# Squares that vanish on the high-spin state: the two half-filled orbitals of ScSi⁻ at 4.85 Å, taken as a triplet

ScSi⁻, with its nuclei 4.85 Å apart along z. We keep 2 electrons in 2 localized ROHF/def2-SVP orbitals of the triplet, and freeze the other 34. Half filled in the mean field: 1 = pz(Si), 2 = px(Si).

H = Σ h_pq E_pq + ½ Σ (pq|rs) (E_pq E_rs − δ_qr E_ps), where E_pq = a†_p↑ a_q↑ + a†_p↓ a_q↓. It is defined by these rounded integrals, in millihartree, with h_pq = h_qp and (pq|rs) = (qp|rs) = (rs|pq). Any others are zero.
h11 = −437, h22 = −443
(11|11) = 348, (11|22) = 312, (22|22) = 354
(12|12) = 20

Proved bounds are rounded outwards. Means, estimates and other approximate numbers below are rounded one at a time, so a list of them can miss its exact total in the last digit, and one that shows as zero may just be small.

The determinant |↑↑⟩, with every spin up, is the only one with its spin, so it is an exact eigenstate. Its energy is E₀ = −437 − 443 + 312 − 20 = −588. Is it the lowest state of 2 electrons, and by how much? The aim is to decide that by writing H − E₀ as a sum of squares |A|² = A†A with nothing left over.

Diagonalizing in floating point finds no lower state, so try to prove that there is none.

## Which squares can appear

The squares must add up to zero in this state, so each A must annihilate it. Write E12 for E_pq with p = 1 and q = 2, n1 = E11 and T12 = E12 + E21. The state has no singlet pair to remove and no room to add one, so P_pp = a_p↓ a_p↑ and P_pq = a_q↓ a_p↑ + a_p↓ a_q↑ annihilate it, and so do their adjoints. No electron can move either, so E_pq − δ_pq annihilates it too. Operators that remove a triplet pair don't, so the repulsion of triplet pairs has to be disposed of in some other way. Between the pairs pq and rs it is (pr|qs) − (ps|qr), with the lower triangle
12: 292

## Cancelling the triplet repulsion

Each electron has one partner, so for any symmetric matrix λ we may subtract λ(1) + λ(2) from the repulsion of every pair if we add λ to h. With one triplet pair, half its repulsion on the diagonal of λ cancels it:
λ11 = 146, λ22 = 146

What remains is H − E₀ = Σ M_xy P_x†P_y + f. Between the pairs pq and rs, M is half of (pr|qs) + (ps|qr) for the shifted repulsion:
P11: 56
P22: 20, 62
P12: 0, 0, 20
The one-electron part f vanishes in the high-spin state. With its highest level taken as zero, it is
f = 6 − 6 n2

## Paying for the one-electron part

Let N_s = Σ |P_pp|² + ½ Σ_{p<q} |P_pq|² count the singlet pairs. It equals (2 − S(S + 1))/2 for total spin S, and so does the same sum for the adjoints. Call the margin of a matrix the largest γ for which its quadratic form is still a sum of squares after subtracting γ N_s. It is the lowest eigenvalue between normalized pairs, which we round down and check exactly. M has the margin 38.7, but f favours pairing the electrons in its lowest eigenvectors, and has to be paid for first.

The squares of the adjoints supply one-electron terms. For different p, q and r,
P_pp P_pp† − P_pp† P_pp = 1 − n_p
P_pq P_pq† − P_pq† P_pq = 2 − n_p − n_q
P_pq P_pp† − P_pp† P_pq = −E_pq
So look for a symmetric Q with Σ Q_xy (P_y P_x† − P_x† P_y) = f, up to a multiple of the fixed number of electrons. Then what remains is Σ Q_xy P_y P_x† + Σ (M − Q)_xy P_x†P_y. The simplest solution pays for each level with its own P_pp, and for each hop with the P_pp of the lower of its two orbitals:
Q(P22, P22) = 6
Q has the margin 0 and M − Q has 36, so H − E₀ ≥ 36 N_s.

There are more unknowns than equations, so the other pairs can share the load. A numerical search for the largest total margin reaches about 38.8 (computed, not proved), and its rounded Q is
Q(P11, P11) = 17, Q(P22, P22) = 23, Q(P11, P22) = 20
Q has the margin −0.3 and M − Q has 39, so H − E₀ ≥ 38.7 N_s.

## Result

So it is proved that the multiplet with S = 1 is the only ground state of this Hamiltonian, as Hund's first rule would suggest, with the energy −588 exactly, and that every other spin lies above it by at least the amount in the table. Only these orbitals take part, and they were optimized for one spin, so this doesn't settle the molecule's own spin.
The last column comes from diagonalizing in floating point, and isn't part of the proof.

| S | N_s | lower bound on its energy minus E₀ | computed |
| --- | --- | --- | --- |
| 0 | 1 | 38.7 | 38.8 |

# The same method for the three half-filled orbitals of Cr(CH₃)₂⁺, taken as a quartet

Cr(CH₃)₂⁺, linear at the metal. Its heavy atoms lie along y. Bond lengths in Å: Cr–C2, Cr–C6 1.99; C6–H8 1.10. We keep 3 electrons in 3 localized ROHF/def2-SVP orbitals of the quartet, and freeze the other 38. Half filled in the mean field: 1 = sp(C2) − sp(C6), 2 = dyz(Cr), 3 = dx²−y²(Cr).

H = Σ h_pq E_pq + ½ Σ (pq|rs) (E_pq E_rs − δ_qr E_ps), where E_pq = a†_p↑ a_q↑ + a†_p↓ a_q↓. It is defined by these rounded integrals, in millihartree, with h_pq = h_qp and (pq|rs) = (qp|rs) = (rs|pq). Any others are zero.
h11 = −1223, h22 = −1711, h33 = −1601
(11|11) = 353, (11|22) = 319, (11|33) = 302, (22|22) = 797, (22|33) = 657, (33|33) = 642
(12|12) = 5, (13|13) = 11, (23|23) = 26

The determinant |↑↑↑⟩, with every spin up, is the only one with its spin, so it is an exact eigenstate. Its energy is E₀ = −1223 − 1711 − 1601 + 319 + 302 + 657 − 5 − 11 − 26 = −3299. Is it the lowest state of 3 electrons, and by how much? The aim is to decide that by writing H − E₀ as a sum of squares |A|² = A†A with nothing left over.

Diagonalizing in floating point finds no lower state, so try to prove that there is none.

## Which squares can appear

The state has no singlet pair to remove and no room to add one, so P_pp = a_p↓ a_p↑ and P_pq = a_q↓ a_p↑ + a_p↓ a_q↑ annihilate it, and so do their adjoints. Operators that remove a triplet pair don't, so the repulsion of triplet pairs has to be disposed of in some other way. Between the pairs pq and rs it is (pr|qs) − (ps|qr), with the lower triangle
12: 314
13: 0, 291
23: 0, 0, 631

## Cancelling the triplet repulsion

Each electron has two partners, so for any symmetric matrix λ we may subtract λ(1) + λ(2) from the repulsion of every pair if we add 2 λ to h. With three orbitals, λ has just as many elements as the triplet matrix, and cancels it exactly. The diagonal needs λ_pp + λ_qq = (pp|qq) − (pq|pq), and the rest λ_pq = (pq|rr) − (pr|rq), where r is the third orbital:
λ11 = −13, λ22 = 327, λ33 = 304

What remains is H − E₀ = Σ M_xy P_x†P_y + f. Between the pairs pq and rs, M is half of (pr|qs) + (ps|qr) for the shifted repulsion:
P11: 379
P22: 5, 143
P33: 11, 26, 34
P12: 0, 0, 0, 5
P13: 0, 0, 0, 0, 11
P23: 0, 0, 0, 0, 0, 26
The one-electron part f vanishes in the high-spin state. With its highest level taken as zero, it is
f = 320 − 256 n1 − 64 n2

## Paying for the one-electron part

Let N_s = Σ |P_pp|² + ½ Σ_{p<q} |P_pq|² count the singlet pairs. It equals (3.75 − S(S + 1))/2 for total spin S, and so does the same sum for the adjoints. M has the margin 10, but f favours pairing the electrons in its lowest eigenvectors, and has to be paid for first.

For different p, q and r,
P_pp P_pp† − P_pp† P_pp = 1 − n_p
P_pq P_pq† − P_pq† P_pq = 2 − n_p − n_q
P_pq P_pp† − P_pp† P_pq = −E_pq
P_rq P_rp† − P_rp† P_rq = −E_pq
The simplest solution pays for each level with its own P_pp, and for each hop with the P_pp of the lower of its two orbitals:
Q(P11, P11) = 256, Q(P22, P22) = 64
Q has the margin 0 and M − Q has 10, so H − E₀ ≥ 10 N_s.

A numerical search for the largest total margin reaches about 10.0 (computed, not proved), and its rounded Q gains nothing over the simplest solution, so we keep the simplest one.

## Result

So it is proved that the multiplet with S = 3/2 is the only ground state of this Hamiltonian, as Hund's first rule would suggest, with the energy −3299 exactly, and that every other spin lies above it by at least the amount in the table. Only these orbitals take part, and they were optimized for one spin, so this doesn't settle the molecule's own spin.
The last column comes from diagonalizing in floating point, and isn't part of the proof.

| S | N_s | lower bound on its energy minus E₀ | computed |
| --- | --- | --- | --- |
| 1/2 | 1.5 | 15 | 23.3 |

# The same method for the three half-filled orbitals of Co(NH₂)(SH)₂⁻ with its Co–N bond stretched to 3.10 Å, taken as a quartet

Co(NH₂)(SH)₂⁻, trigonal planar at the metal, with its Co–N bond stretched from 1.87 to 3.10 Å. Bond lengths in Å: N–H4 1.02; Co–S7 2.25. We keep 3 electrons in 3 localized ROHF/def2-SVP orbitals of the quartet, and freeze the other 68. Half filled in the mean field: 1 = d′(Co), 2 = d′′(Co), 3 = dyz(Co).

H = Σ h_pq E_pq + ½ Σ (pq|rs) (E_pq E_rs − δ_qr E_ps), where E_pq = a†_p↑ a_q↑ + a†_p↓ a_q↓. It is defined by these rounded integrals, in millihartree, with h_pq = h_qp and (pq|rs) = (qp|rs) = (rs|pq). Any others are zero.
h11 = −2302, h22 = −2276, h33 = −2274, h12 = −4
(11|11) = 978, (11|22) = 889, (11|33) = 896, (22|22) = 961, (22|33) = 883, (33|33) = 951
(12|12) = 41, (13|13) = 34, (23|23) = 37
(11|12) = 6, (22|12) = 6
(13|23) = 3

The determinant |↑↑↑⟩, with every spin up, is the only one with its spin, so it is an exact eigenstate. Its energy is E₀ = −2302 − 2276 − 2274 + 889 + 896 + 883 − 41 − 34 − 37 = −4296. Is it the lowest state of 3 electrons, and by how much? The aim is to decide that by writing H − E₀ as a sum of squares |A|² = A†A with nothing left over.

Diagonalizing in floating point finds no lower state, so try to prove that there is none.

## Which squares can appear

The state has no singlet pair to remove and no room to add one, so P_pp = a_p↓ a_p↑ and P_pq = a_q↓ a_p↑ + a_p↓ a_q↑ annihilate it, and so do their adjoints. Operators that remove a triplet pair don't, so the repulsion of triplet pairs has to be disposed of in some other way. Between the pairs pq and rs it is (pr|qs) − (ps|qr), with the lower triangle
12: 848
13: 0, 862
23: 0, −3, 846

## Cancelling the triplet repulsion

Each electron has two partners, so for any symmetric matrix λ we may subtract λ(1) + λ(2) from the repulsion of every pair if we add 2 λ to h. The diagonal needs λ_pp + λ_qq = (pp|qq) − (pq|pq), and the rest λ_pq = (pq|rr) − (pr|rq), where r is the third orbital:
λ11 = 432, λ22 = 416, λ33 = 430, λ12 = −3

What remains is H − E₀ = Σ M_xy P_x†P_y + f. Between the pairs pq and rs, M is half of (pr|qs) + (ps|qr) for the shifted repulsion:
P11: 114
P22: 41, 129
P33: 34, 37, 91
P12: 9, 9, 3, 41
P13: 0, 0, 0, 0, 34
P23: 0, 0, 0, 0, 3, 37
The one-electron part f vanishes in the high-spin state. With its highest level taken as zero, it is
f = 54 − 24 n1 − 30 n2 − 10 T12

## Paying for the one-electron part

Let N_s = Σ |P_pp|² + ½ Σ_{p<q} |P_pq|² count the singlet pairs. It equals (3.75 − S(S + 1))/2 for total spin S, and so does the same sum for the adjoints. M has the margin 63.6, but f favours pairing the electrons in its lowest eigenvectors, and has to be paid for first.

The simplest solution pays for each level with its own P_pp, and for each hop with the P_pp of the lower of its two orbitals:
Q(P11, P11) = 24, Q(P22, P22) = 30, Q(P22, P12) = 10
Q has the margin −5.7 and M − Q has 49.7, so H − E₀ ≥ 44 N_s.

A numerical search for the largest total margin reaches about 63.6 (computed, not proved), and its rounded Q is
Q(P11, P11) = 27, Q(P22, P22) = 33, Q(P33, P33) = 12, Q(P12, P12) = 9, Q(P11, P22) = 14, Q(P11, P33) = 15, Q(P11, P12) = 5, Q(P22, P33) = 15, Q(P22, P12) = 5
Q has the margin 0 and M − Q has 62.5, so H − E₀ ≥ 62.5 N_s.

## Result

So it is proved that the multiplet with S = 3/2 is the only ground state of this Hamiltonian, as Hund's first rule would suggest, with the energy −4296 exactly, and that every other spin lies above it by at least the amount in the table. Only these orbitals take part, and they were optimized for one spin, so this doesn't settle the molecule's own spin.
The last column comes from diagonalizing in floating point, and isn't part of the proof.

| S | N_s | lower bound on its energy minus E₀ | computed |
| --- | --- | --- | --- |
| 1/2 | 1.5 | 93.75 | 102.7 |

# The same method for the three half-filled orbitals of Co(NH₂)(SH)₂⁻ with its Co–N bond stretched to 3.70 Å, taken as a quartet

Co(NH₂)(SH)₂⁻, trigonal planar at the metal, with its Co–N bond stretched from 1.87 to 3.70 Å. Bond lengths in Å: N–H4 1.02; Co–S7 2.25. We keep 3 electrons in 3 localized ROHF/def2-SVP orbitals of the quartet, and freeze the other 68. Half filled in the mean field: 1 = d′(Co), 2 = d′′(Co), 3 = dyz(Co).

H = Σ h_pq E_pq + ½ Σ (pq|rs) (E_pq E_rs − δ_qr E_ps), where E_pq = a†_p↑ a_q↑ + a†_p↓ a_q↓. It is defined by these rounded integrals, in millihartree, with h_pq = h_qp and (pq|rs) = (qp|rs) = (rs|pq). Any others are zero.
h11 = −2334, h22 = −2308, h33 = −2299, h12 = −2
(11|11) = 983, (11|22) = 889, (11|33) = 891, (22|22) = 956, (22|33) = 883, (33|33) = 946
(12|12) = 40, (13|13) = 36, (23|23) = 35
(11|12) = 4, (22|12) = 3
(13|23) = 2

The determinant |↑↑↑⟩, with every spin up, is the only one with its spin, so it is an exact eigenstate. Its energy is E₀ = −2334 − 2308 − 2299 + 889 + 891 + 883 − 40 − 36 − 35 = −4389. Is it the lowest state of 3 electrons, and by how much? The aim is to decide that by writing H − E₀ as a sum of squares |A|² = A†A with nothing left over.

Diagonalizing in floating point finds no lower state, so try to prove that there is none.

## Which squares can appear

The state has no singlet pair to remove and no room to add one, so P_pp = a_p↓ a_p↑ and P_pq = a_q↓ a_p↑ + a_p↓ a_q↑ annihilate it, and so do their adjoints. Operators that remove a triplet pair don't, so the repulsion of triplet pairs has to be disposed of in some other way. Between the pairs pq and rs it is (pr|qs) − (ps|qr), with the lower triangle
12: 849
13: 0, 855
23: 0, −2, 848

## Cancelling the triplet repulsion

Each electron has two partners, so for any symmetric matrix λ we may subtract λ(1) + λ(2) from the repulsion of every pair if we add 2 λ to h. The diagonal needs λ_pp + λ_qq = (pp|qq) − (pq|pq), and the rest λ_pq = (pq|rr) − (pr|rq), where r is the third orbital:
λ11 = 428, λ22 = 421, λ33 = 427, λ12 = −2

What remains is H − E₀ = Σ M_xy P_x†P_y + f. Between the pairs pq and rs, M is half of (pr|qs) + (ps|qr) for the shifted repulsion:
P11: 127
P22: 40, 114
P33: 36, 35, 92
P12: 6, 5, 2, 40
P13: 0, 0, 0, 0, 36
P23: 0, 0, 0, 0, 2, 35
The one-electron part f vanishes in the high-spin state. With its highest level taken as zero, it is
f = 54 − 33 n1 − 21 n2 − 6 T12

## Paying for the one-electron part

Let N_s = Σ |P_pp|² + ½ Σ_{p<q} |P_pq|² count the singlet pairs. It equals (3.75 − S(S + 1))/2 for total spin S, and so does the same sum for the adjoints. M has the margin 64.6, but f favours pairing the electrons in its lowest eigenvectors, and has to be paid for first.

The simplest solution pays for each level with its own P_pp, and for each hop with the P_pp of the lower of its two orbitals:
Q(P11, P11) = 33, Q(P22, P22) = 21, Q(P11, P12) = 6
Q has the margin −2.1 and M − Q has 52.5, so H − E₀ ≥ 50.4 N_s.

A numerical search for the largest total margin reaches about 64.6 (computed, not proved), and its rounded Q is
Q(P11, P11) = 40, Q(P22, P22) = 28, Q(P33, P33) = 14, Q(P12, P12) = 7, Q(P11, P22) = 18, Q(P11, P33) = 19, Q(P11, P12) = 3, Q(P22, P33) = 18, Q(P22, P12) = 3
Q has the margin −0.2 and M − Q has 63.8, so H − E₀ ≥ 63.6 N_s.

## Result

So it is proved that the multiplet with S = 3/2 is the only ground state of this Hamiltonian, as Hund's first rule would suggest, with the energy −4389 exactly, and that every other spin lies above it by at least the amount in the table. Only these orbitals take part, and they were optimized for one spin, so this doesn't settle the molecule's own spin.
The last column comes from diagonalizing in floating point, and isn't part of the proof.

| S | N_s | lower bound on its energy minus E₀ | computed |
| --- | --- | --- | --- |
| 1/2 | 1.5 | 95.4 | 103.6 |

# The same method for the three half-filled orbitals of Co(NH₂)(SH)₂⁻ with its Co–N bond stretched to 4.50 Å, taken as a quartet

Co(NH₂)(SH)₂⁻, trigonal planar at the metal, with its Co–N bond stretched from 1.87 to 4.50 Å. Bond lengths in Å: N–H4 1.02; Co–S7 2.25. We keep 3 electrons in 3 localized ROHF/def2-SVP orbitals of the quartet, and freeze the other 68. Half filled in the mean field: 1 = dxy(Co), 2 = d′(Co), 3 = dyz(Co).

H = Σ h_pq E_pq + ½ Σ (pq|rs) (E_pq E_rs − δ_qr E_ps), where E_pq = a†_p↑ a_q↑ + a†_p↓ a_q↓. It is defined by these rounded integrals, in millihartree, with h_pq = h_qp and (pq|rs) = (qp|rs) = (rs|pq). Any others are zero.
h11 = −2363, h22 = −2336, h33 = −2323, h12 = −2
(11|11) = 984, (11|22) = 889, (11|33) = 889, (22|22) = 955, (22|33) = 881, (33|33) = 943
(12|12) = 40, (13|13) = 37, (23|23) = 34
(11|12) = 3, (22|12) = 3
(13|23) = 1

The determinant |↑↑↑⟩, with every spin up, is the only one with its spin, so it is an exact eigenstate. Its energy is E₀ = −2363 − 2336 − 2323 + 889 + 889 + 881 − 40 − 37 − 34 = −4474. Is it the lowest state of 3 electrons, and by how much? The aim is to decide that by writing H − E₀ as a sum of squares |A|² = A†A with nothing left over.

Diagonalizing in floating point finds no lower state, so try to prove that there is none.

## Which squares can appear

The state has no singlet pair to remove and no room to add one, so P_pp = a_p↓ a_p↑ and P_pq = a_q↓ a_p↑ + a_p↓ a_q↑ annihilate it, and so do their adjoints. Operators that remove a triplet pair don't, so the repulsion of triplet pairs has to be disposed of in some other way. Between the pairs pq and rs it is (pr|qs) − (ps|qr), with the lower triangle
12: 849
13: 0, 852
23: 0, −1, 847

## Cancelling the triplet repulsion

Each electron has two partners, so for any symmetric matrix λ we may subtract λ(1) + λ(2) from the repulsion of every pair if we add 2 λ to h. The diagonal needs λ_pp + λ_qq = (pp|qq) − (pq|pq), and the rest λ_pq = (pq|rr) − (pr|rq), where r is the third orbital:
λ11 = 427, λ22 = 422, λ33 = 425, λ12 = −1

What remains is H − E₀ = Σ M_xy P_x†P_y + f. Between the pairs pq and rs, M is half of (pr|qs) + (ps|qr) for the shifted repulsion:
P11: 130
P22: 40, 111
P33: 37, 34, 93
P12: 4, 4, 1, 40
P13: 0, 0, 0, 0, 37
P23: 0, 0, 0, 0, 1, 34
The one-electron part f vanishes in the high-spin state. With its highest level taken as zero, it is
f = 55 − 36 n1 − 19 n2 − 4 T12

## Paying for the one-electron part

Let N_s = Σ |P_pp|² + ½ Σ_{p<q} |P_pq|² count the singlet pairs. It equals (3.75 − S(S + 1))/2 for total spin S, and so does the same sum for the adjoints. M has the margin 65.3, but f favours pairing the electrons in its lowest eigenvectors, and has to be paid for first.

The simplest solution pays for each level with its own P_pp, and for each hop with the P_pp of the lower of its two orbitals:
Q(P11, P11) = 36, Q(P22, P22) = 19, Q(P11, P12) = 4
Q has the margin −0.9 and M − Q has 52.2, so H − E₀ ≥ 51.3 N_s.

A numerical search for the largest total margin reaches about 65.3 (computed, not proved), and its rounded Q is
Q(P11, P11) = 45, Q(P22, P22) = 28, Q(P33, P33) = 16, Q(P12, P12) = 7, Q(P11, P22) = 22, Q(P11, P33) = 22, Q(P11, P12) = 2, Q(P22, P33) = 20, Q(P22, P12) = 2, Q(P33, P12) = −1
Q has the margin −0.5 and M − Q has 64.9, so H − E₀ ≥ 64.4 N_s.

## Result

So it is proved that the multiplet with S = 3/2 is the only ground state of this Hamiltonian, as Hund's first rule would suggest, with the energy −4474 exactly, and that every other spin lies above it by at least the amount in the table. Only these orbitals take part, and they were optimized for one spin, so this doesn't settle the molecule's own spin.
The last column comes from diagonalizing in floating point, and isn't part of the proof.

| S | N_s | lower bound on its energy minus E₀ | computed |
| --- | --- | --- | --- |
| 1/2 | 1.5 | 96.6 | 103.9 |

# The same method for the four half-filled orbitals of BC⁺ at 2.65 Å, taken as a quintet

BC⁺, with its nuclei 2.65 Å apart along z. We keep 4 electrons in 4 localized ROHF/cc-pVDZ orbitals of the quintet, and freeze the other 6. Half filled in the mean field: 1 = σ*(B–C), 2 = sp(B), 3 = px(C), 4 = py(C). Only the repulsion integrals that round to at least 3 millihartree in size are kept, and the mean field of the others is included in h.

H = Σ h_pq E_pq + ½ Σ (pq|rs) (E_pq E_rs − δ_qr E_ps), where E_pq = a†_p↑ a_q↑ + a†_p↓ a_q↓. It is defined by these rounded integrals, in millihartree, with h_pq = h_qp and (pq|rs) = (qp|rs) = (rs|pq). Any others are zero.
h11 = −1954, h22 = −1374, h33 = −1829, h44 = −1829, h12 = −104
(11|11) = 446, (11|22) = 257, (11|33) = 464, (11|44) = 464, (22|22) = 544, (22|33) = 193, (22|44) = 193, (33|33) = 616, (33|44) = 553, (44|44) = 616
(12|12) = 8, (13|13) = 74, (14|14) = 74, (23|23) = 4, (24|24) = 4, (34|34) = 31
(11|12) = −13, (22|12) = 14
(13|23) = 8, (14|24) = 8

The determinant |↑↑↑↑⟩, with every spin up, is the only one with its spin, so it is an exact eigenstate. Its energy is E₀ = −1954 − 1374 − 1829 − 1829 + 257 + 464 + 464 + 193 + 193 + 553 − 8 − 74 − 74 − 4 − 4 − 31 = −5057. Is it the lowest state of 4 electrons, and by how much? The aim is to decide that by writing H − E₀ as a sum of squares |A|² = A†A with nothing left over.

Let E be the lowest energy. Diagonalizing in floating point puts it below E₀, so first prove that.

## A trial state

H is small enough to diagonalize numerically, so we use the ground state and its energy to choose a short trial state, allowing up to seven configurations and 26 determinants in all. For an upper bound, mix these configurations, where |2↑↑0⟩ means a†_1↑ a†_1↓ a†_2↑ a†_3↑ acting on the vacuum, and so on:
φ1 = |2↑↑0⟩
φ2 = |↑2↑0⟩
φ3 = |0↑↑2⟩
The determinant |2↑↑0⟩ has the energy −2·1954 − 1374 − 1829 + 446 + 2·257 + 2·464 + 193 − 8 − 74 − 4 = −5116. By the Slater–Condon rules, the lower triangle of ⟨φi|H + 5116|φj⟩ is
φ1: 0
φ2: 103, 407
φ3: 74, −8, 517
Take ψ = 20 φ1 − 5 φ2 − 3 φ3. Then ⟨ψ|H + 5116|ψ⟩ = −14892 and ⟨ψ|ψ⟩ = 434, so E ≤ −5116 − 14892/434 ≤ −5150.3.

That is at least 93.3 below E₀, so the high-spin state isn't the ground state, and something must be left over. The same squares will then bound how much lower the other spins can be.

## Which squares can appear

The state has no singlet pair to remove and no room to add one, so P_pp = a_p↓ a_p↑ and P_pq = a_q↓ a_p↑ + a_p↓ a_q↑ annihilate it, and so do their adjoints. Operators that remove a triplet pair don't, so the repulsion of triplet pairs has to be disposed of in some other way. Between the pairs pq and rs it is (pr|qs) − (ps|qr), with the lower triangle
12: 249
13: 0, 390
14: 0, 0, 390
23: 0, −8, 0, 189
24: 0, 0, −8, 0, 189
34: 0, 0, 0, 0, 0, 522

## Cancelling the triplet repulsion

Each electron has three partners, so for any symmetric matrix λ we may subtract λ(1) + λ(2) from the repulsion of every pair if we add 3 λ to h. The least-squares choice is λ = (v − tr v/6)/2, where v_pq = Σ_r ((pq|rr) − (pr|rq)) is the mean field. Rounded, it is
λ11 = 193, λ22 = −8, λ33 = 229, λ44 = 229, λ12 = −8

That leaves a much smaller triplet repulsion w,
12: 64
13: 0, −32
14: 0, 0, −32
23: 0, 0, 0, −32
24: 0, 0, 0, 0, −32
34: 0, 0, 0, 0, 0, 64
Take w_pq,rs to be antisymmetric in p, q and in r, s. Up to one-electron terms, this repulsion is ¼ Σ w_pq,rs (E_rp − δ_rp)†(E_qs − δ_qs), summed over all four indices, which is a quadratic form in operators that annihilate the state. Its lowest eigenvalue is at least −16, so it becomes a sum of squares when 16 Σ |E_pq − δ_pq|² is added. That sum is four times the number of singlet pairs, so 64 comes off the energy of every singlet pair.

What remains is H − E₀ ≥ Σ M_xy P_x†P_y + f. Between the pairs pq and rs, M is half of (pr|qs) + (ps|qr) for the shifted repulsion, less 64 on the diagonal for each P_pp and 32 for each P_pq, as those have the squared norm 2:
P11: −4
P22: 8, 496
P33: 74, 4, 94
P44: 74, 4, 31, 94
P12: −5, 22, 8, 8, 8
P13: 0, 0, 0, 0, 0, 26
P14: 0, 0, 0, 0, 0, 0, 26
P23: 0, 0, 0, 0, 0, 8, 0, −44
P24: 0, 0, 0, 0, 0, 0, 8, 0, −44
P34: 0, 0, 0, 0, 0, 0, 0, 0, 0, 31
The one-electron part f vanishes in the high-spin state. With its highest level taken as zero, it is
f = 489 − 233 n1 − 256 n2 − 128 T12

## Paying for the one-electron part

Let N_s = Σ |P_pp|² + ½ Σ_{p<q} |P_pq|² count the singlet pairs. It equals (6 − S(S + 1))/2 for total spin S, and so does the same sum for the adjoints. M has the margin −89.9, but f favours pairing the electrons in its lowest eigenvectors, and has to be paid for first.

The simplest solution pays for each level with its own P_pp, and for each hop with the P_pp of the lower of its two orbitals:
Q(P11, P11) = 233, Q(P22, P22) = 256, Q(P22, P12) = 128
Q has the margin −93.8 and M − Q has −265.6, so H − E₀ ≥ −359.4 N_s.

A numerical search for the largest total margin reaches about −126.7 (computed, not proved), and its rounded Q is
Q(P11, P11) = 108, Q(P22, P22) = 301, Q(P33, P33) = 12, Q(P44, P44) = 12, Q(P12, P12) = 52, Q(P13, P13) = 87, Q(P14, P14) = 87, Q(P23, P23) = 2, Q(P24, P24) = 2, Q(P11, P22) = −11, Q(P11, P33) = 34, Q(P11, P44) = 34, Q(P11, P12) = −1, Q(P22, P33) = 7, Q(P22, P44) = 7, Q(P22, P12) = 101, Q(P33, P44) = 12, Q(P33, P12) = 5, Q(P44, P12) = 5, Q(P13, P23) = 14, Q(P14, P24) = 14
Q has the margin −0.5 and M − Q has −127.4, so H − E₀ ≥ −127.9 N_s.

## Result

So it is proved that the ground state of this Hamiltonian lies between 93.3 and 383.7 below the high-spin state, and that each spin obeys the bound in the table.
The last column comes from diagonalizing in floating point, and isn't part of the proof.

| S | N_s | lower bound on its energy minus E₀ | computed |
| --- | --- | --- | --- |
| 1 | 2 | −255.8 | −93.6 |
| 0 | 3 | −383.7 | −85.8 |